Bosons with frustrated hopping on the triangular bilayer at fixed chemical potential: moment bootstrap

Each site of the infinite triangular bilayer (one layer directly above the other) holds any number of bosons, n = b†b. A site has 6 in-plane bonds and 1 interlayer bond.
H = Σ_in-plane (b_i†b_j + h.c.) + Σ_interlayer (b_i†b_j + h.c.) + 20 Σ n_i(n_i − 1) − 56 Σ n_i.
Bound e, the lowest energy per site over all particle numbers.

Bounds and proved ranges are rounded outwards (lower ends down, upper ends up). Gaps come from the rounded bounds.

For a first lower bound, dropping (b_i + b_j)†(b_i + b_j) ≥ 0 from every bond leaves 20n(n − 1) − 63n on each site. For n = 0, 1, 2, … this convex function starts 0, −63, −86, −69, −12, so e ≥ −86.

Trial states give the upper bounds −72 from mean-field theory, which has n = 2; −72.325 from a product of clusters of 4 sites.

The bootstrap works with the moments of a large periodic lattice's ground state, which stays a ground state when averaged over the space group, complex conjugation and the global phase. Let 1 be a neighbour of site 0 across an in-plane bond and 2 be a neighbour across an interlayer bond, and average over the choices. Then
e = −56⟨n⟩ + 20⟨b†²b²⟩ + 6⟨b₀†b₁⟩ + ⟨b₀†b₂⟩.
Minimizing this under constraints that the ground state obeys gives a lower bound. For any operators O, the matrix ⟨O†O′⟩ is positive (positivity), and ⟨[H, O]⟩ = 0 (stationarity). As no O can lower the energy, the matrix G(O, O′) = ½⟨O†[H, O′] + O′†[H, O]⟩ is positive too (stability). For example,
G(b, b) = 56⟨n⟩ − 40⟨b†²b²⟩ − 6⟨b₀†b₁⟩ − ⟨b₀†b₂⟩
G(b†, b†) = −56 + 24⟨n⟩ + 40⟨b†²b²⟩ + 6⟨b₀†b₁⟩ + ⟨b₀†b₂⟩
G(n, n) = −6⟨b₀†b₁⟩ − ⟨b₀†b₂⟩
G(b², b²) = 72⟨b†²b²⟩ − 80⟨b†³b³⟩ − 12⟨b₀†²b₀b₁⟩ − 2⟨b₀†²b₀b₂⟩
G(b†b², b†b²) = 16⟨b†²b²⟩ − 64⟨b†³b³⟩ − 40⟨b†⁴b⁴⟩ − 12⟨b₀†²b₀b₁⟩ − 2⟨b₀†²b₀b₂⟩ − 6⟨b₀†³b₀²b₁⟩ − ⟨b₀†³b₀²b₂⟩
G(b†², b†²) = −144 + 192⟨n⟩ + 408⟨b†²b²⟩ + 80⟨b†³b³⟩ + 24⟨b₀†b₁⟩ + 4⟨b₀†b₂⟩ + 12⟨b₀†²b₀b₁⟩ + 2⟨b₀†²b₀b₂⟩
G(b, b†b²) = 16⟨b†²b²⟩ − 40⟨b†³b³⟩ − 6⟨b₀†²b₀b₁⟩ − ⟨b₀†²b₀b₂⟩

The first rung is positivity for the operators 1, b₀², b₀³, and b, b† and n on site 0 and its 7 neighbours. Later rungs add stationarity and stability, which grow with the moments in use, and these groups of operators with their adjoints (not counting any that the first rung has):
hops (14 operators): b_i†b_j, n_j on bonds at site 0
far (36 operators): b within two steps
cubics (72 operators): b_i, n_i b_i, n_i b_j, b_i†b_j² on the hops' bonds
pairs (29 operators): b_i², b_i b_j there
quartics (43 operators): b_i†²b_i², b_i†²b_i b_j, n_i n_j there
integers: ⟨O†(n₀ − m)(n₀ − m − 1)O′⟩ is positive, for m = 0…3 and O of degree 2 or less
Each dual certificate is checked in interval arithmetic. Its residual is controlled by a priori bounds ⟨b†ᵏbᵏ⟩ ≤ 2.6, 4.1, 4.6, 3.2, … for k = 1, 2, …, which follow from G(bᵏ, bᵏ) ≥ 0.

Each row keeps the earlier constraints. Where there was a choice, the first column shows the gap that each candidate would leave, and the best was taken. Gaps to −72.325 are relative to the size of the best trial state's hopping energy, which is 0.609.
gap if added | added | moments | largest matrix | e ≥ | gap | seconds (other candidates excluded)
– | first rung | 13 | 9 | −80.001 | 1260% | 0.03
– | stationarity and stability | 22 | 9 | −80.001 | 1260% | 0.03
hops 395%, far 1260%, cubics 753%, pairs 1260%, quartics 765%, integers 1260% | hops | 125 | 23 | −74.733 | 395% | 0.1
far 393%, cubics 326%, pairs 369%, quartics 226%, integers 395% | quartics | 314 | 66 | −73.704 | 226% | 0.5
far 226%, cubics 208%, pairs 226%, integers 222% | cubics | 842 | 66 | −73.593 | 208% | 4
far 177%, pairs 208%, integers 201% | far | 1121 | 66 | −73.402 | 177% | 7
pairs 177%, integers 167% | integers | 1121 | 66 | −73.341 | 167% | 9
– | pairs | 1121 | 66 | −73.339 | 167% | 10
The last rung has 97 stationarity equations. Its gap is 409% without stability, 326%* without quartics, 222% without cubics, 204% without hops, 200% without far, 177% without integers, 174% without stationarity and still 167% without pairs. An asterisk means that the solver stalled short of the optimum, and the entry is the best that was certified with those constraints or some of them.

Some optimal moments of the first and last rungs follow. They are uncertified, and quantities at an optimum use their unrounded values. Extremizing a moment on the last rung, with the energy held below the best trial state's, proves a range for it. A dash marks a first-rung moment that isn't in e, or a range that wasn't calculated.
moment | first rung | last rung | proved range
⟨n⟩ | 2.00 | 1.98 | 1.84 to 2.08
⟨b†²b²⟩ | 2.00 | 2.04 | 1.74 to 2.37
⟨b₀†b₁⟩ | −1.00 | −0.41 | −0.61 to −0.09
⟨b₀†b₂⟩ | −2.000 | −0.664 | –
⟨n₀n₁⟩ | – | 3.916 | –
⟨b†³b³⟩ | – | 0.236 | –
At the last optimum, G(b, b†b²)² ≤ G(b, b) G(b†b², b†b²) reads 27.8² ≤ 32.6 × 27.5. The bounds leave open whether the density is exactly 2. In all, −73.339 ≤ e ≤ −72.325. Fitted to the last rung's moments, the operator A ≈ b₀ − 1.38n₀b₀ − 0.44 Σ_in-plane b_j + 0.47 Σ_interlayer b_j + 0.16n₀ Σ_in-plane b_j − 0.02n₀ Σ_interlayer b_j + 0.013 Σ_in-plane n_j b_j − 0.67 Σ_interlayer n_j b_j has ⟨A†A⟩ = 0.0071 before rounding, against 2.0 for its first term alone, so its square is a nearly tight constraint.

With stationarity, stability, hops, quartics and cubics added, at other chemical potentials:
coefficient of Σ n | e ≥ | trial state's e | ⟨n⟩
−36 | −37.89 | −36.81 | 1.07 to 1.68
−46 | −54.43 | −52.70 | 1.49 to 2.05
−66 | −94.20 | −92.34 | 1.89 to 2.49
−76 | −117.34 | −114.25 | 2.06 to 2.81